Temple's bound for H₁₀⁹⁺ as a staggered square dumbbell

Nucleus 1 (charge 1) is at (0,0,0.72); nucleus 2 (charge 1) is at (0,0,−0.72); nuclei 3–6 (charge 1) are at height z = 1.44, 0.84 from the z axis, at azimuths 0°, 90°, 180° and 270°; nuclei 7–10 (charge 1) are at height z = −1.44, 0.84 from the z axis, at azimuths 45°, 135°, 225° and 315°. They are held fixed. An electron in ℝ³, at distances r₁, …, r₁₀ from them, has H = −½Δ − 1/r₁ − … − 1/r₁₀ in atomic units. We enclose its ground energy E from a trial function's mean ⟨H⟩ and variance σ².

Bounds are rounded outwards (lower ones down, upper ones up), and gaps come from the printed numbers. Each basis's ⟨H⟩ and Eckart's numerator are rounded up, and ρ and Eckart's denominator down.

The point group D₄d makes the sites within {1,2} and {3–10} equivalent. The distances, which the sums use unrounded, are
site | to 1,2 | to 3–10 | others' charge/distance, summed | ⟨H⟩ in its 1s orbital
1 | 1.44 | 1.11 (×4), 2.32 (×4) | 6.04 | −5.55
3 | 1.11, 2.32 | 1.19 (×2), 1.68, 2.95 (×2), 3.27 (×2) | 4.90 | −4.77

The ground state has no node, so the group leaves it unchanged, and all trial functions below are invariant too. If ρ is at most the next level of that symmetry, then ⟨(H−E)(H−ρ)⟩ ≥ 0, so E ≥ ⟨H⟩ − σ²/(ρ − ⟨H⟩) once ⟨H⟩ < ρ. Birman–Schwinger with N Sturmian shells on each of the 10 sites and a bounded tail certifies these floors under the first three such levels:
N | lowest | second | third | time
2 | −8.81 | −7.91 | −6.60 | 40 ms
4 | −6.70 | −5.12 | −3.97 | 40 ms
6 | −6.42 | −4.70 | −3.63 | 60 ms
8 | −6.39 | −4.65 | −3.59 | 0.1 s
12 | −6.39 | −4.63 | −3.58 | 0.8 s
18 | −6.379 | −4.624 | −3.570 | 11 s
So take ρ = −4.63.

As a first trial function u, add up
e^(−0.25rᵢ²) + 10e^(−1.2rᵢ²) + 4e^(−8rᵢ²) for i = 1,2;
2e^(−1.2rᵢ²) + 2e^(−8rᵢ²) for i = 3–10.
With T = −½Δ and V = T − H, normalized u has ⟨T⟩ = 1.03, ⟨V⟩ = 7.37, ‖Tu‖² = 3.283, 2⟨Tu,Vu⟩ = 19.914 and ⟨V²⟩ = 57.589. So ⟨H⟩ is in [−6.34, −6.33] and σ² = ‖Hu‖² − ⟨H⟩² ≈ 3.283 − 19.914 + 57.589 − 40.187, from unrounded integrals, is at most 0.772, which gives E ≥ −6.34 − 0.772/1.7 ≥ −6.80.

Now give each site Gaussians with exponents 0.06×2.5ʲ, j = 0–31 for s, 1–10 for p, 1–6 for d and 2–4 for f, and keep their combinations of that symmetry; the interval integrals take 50 s. Temple uses the Ritz vector, and Lehmann's bound is Temple's maximized over the basis, which grows in j or in angular momentum, whichever gives the smaller σ². The split is the percentage of σ² within 0.08 of a site, from 0.08 to 0.8, and beyond 0.8 (uncertified).
basis | size | ⟨H⟩ | σ² ≤ | split | Temple | Lehmann | its gap/(−E)
s, j≤3 | 8 | −6.301 | 1.31 | 40/51/9 | −7.09 | −6.97 | 10%
s, j≤6 | 14 | −6.361 | 0.612 | 73/25/2 | −6.72 | −6.66 | 4.7%
s, j≤10 | 22 | −6.3621 | 0.208 | 43/50/7 | −6.483 | −6.445 | 1.3%
sp, j≤10 | 52 | −6.3767 | 0.105 | 89/10/1 | −6.437 | −6.432 | 0.87%
sp, j≤15 | 62 | −6.37673 | 0.0226 | 49/44/7 | −6.3897 | −6.3860 | 0.15%
spd, j≤15 | 86 | −6.37752 | 0.00997 | 99/1/<1 | −6.3833 | −6.3831 | 0.087%
spd, j≤20 | 96 | −6.377524 | 0.00111 | 91/7/2 | −6.37816 | −6.37814 | 0.0097%
spd, j≤25 | 106 | −6.377524 | 0.000222 | 55/35/10 | −6.37766 | −6.37763 | 0.0017%
spd, j≤31 | 118 | −6.3775243 | 0.000126 | 20/62/18 | −6.377597 | −6.377577 | 0.00083%
spdf, j≤31 | 133 | −6.3775261 | 6.10×10⁻⁵ | 20/68/12 | −6.377562 | −6.377556 | 0.00047%
In the last row Temple's bound is 6.10×10⁻⁵/1.75 ≈ 3.5×10⁻⁵ under ⟨H⟩, and beats the Sturmian floor −6.379.

Raising the top exponent from 55879 to 5.5×10⁶ divides σ² by 9.0 and lifts Temple's bound by 0.0051, while the unrounded ⟨H⟩ moves by 7×10⁻⁹. A missing cusp costs variance in proportion to (charge × ψ)² at the site. The best ψ has |ψ| = 0.62 at {1,2} and |ψ| = 0.26 at {3–10}, which, counting every site, predicts shares of 59% and 41%; within 0.08 of the sites, the row spd, j≤15 has 59% and 41%. In the row s, j≤10, Lehmann's vector cuts Temple's error, measured from −6.3775261, 1.6-fold although only 94% of it is the wanted state; 6% is the last row's second Ritz state, at −4.62.

Leaving out some of the 133 functions moves the two unrounded bounds as follows:
left out | ⟨H⟩ rises by | Lehmann falls by
j>10 | 6.2×10⁻⁶ | 0.051
exponents up to 0.15 | 1.6×10⁻⁷ | 2.4×10⁻⁷
p | 0.00056 | 0.0072
d | 0.00029 | 0.0015
f | 1.8×10⁻⁶ | 2.1×10⁻⁵
those on {1,2} | 0.016 | 0.086
those on {3–10} | 0.019 | 0.024

The second level's floor from N = 2, −7.91, is under E itself and can't serve as ρ. With ρ = −5.12 from N = 4, Temple's last gap would be 4.9×10⁻⁵ in place of 3.5×10⁻⁵. Ignoring symmetry, ρ couldn't exceed the first excited level, about −6.001 (uncertified), which would widen the gap at least 4.6-fold. Lehmann's method with two levels under ρ = −3.57 gives E ≥ −6.377544. Its floor for the second level of this symmetry, with the second Ritz value, puts that level in [−4.622631, −4.622565], which is [1.754895, 1.754979] above E. By Eckart's inequality, at most (⟨H⟩ − E)/(ρ − E) ≤ 1.8×10⁻⁵/1.74 ≤ 1.1×10⁻⁵ of the last Ritz vector's squared norm lies outside the true state. Altogether −6.377544 ≤ E ≤ −6.3775261.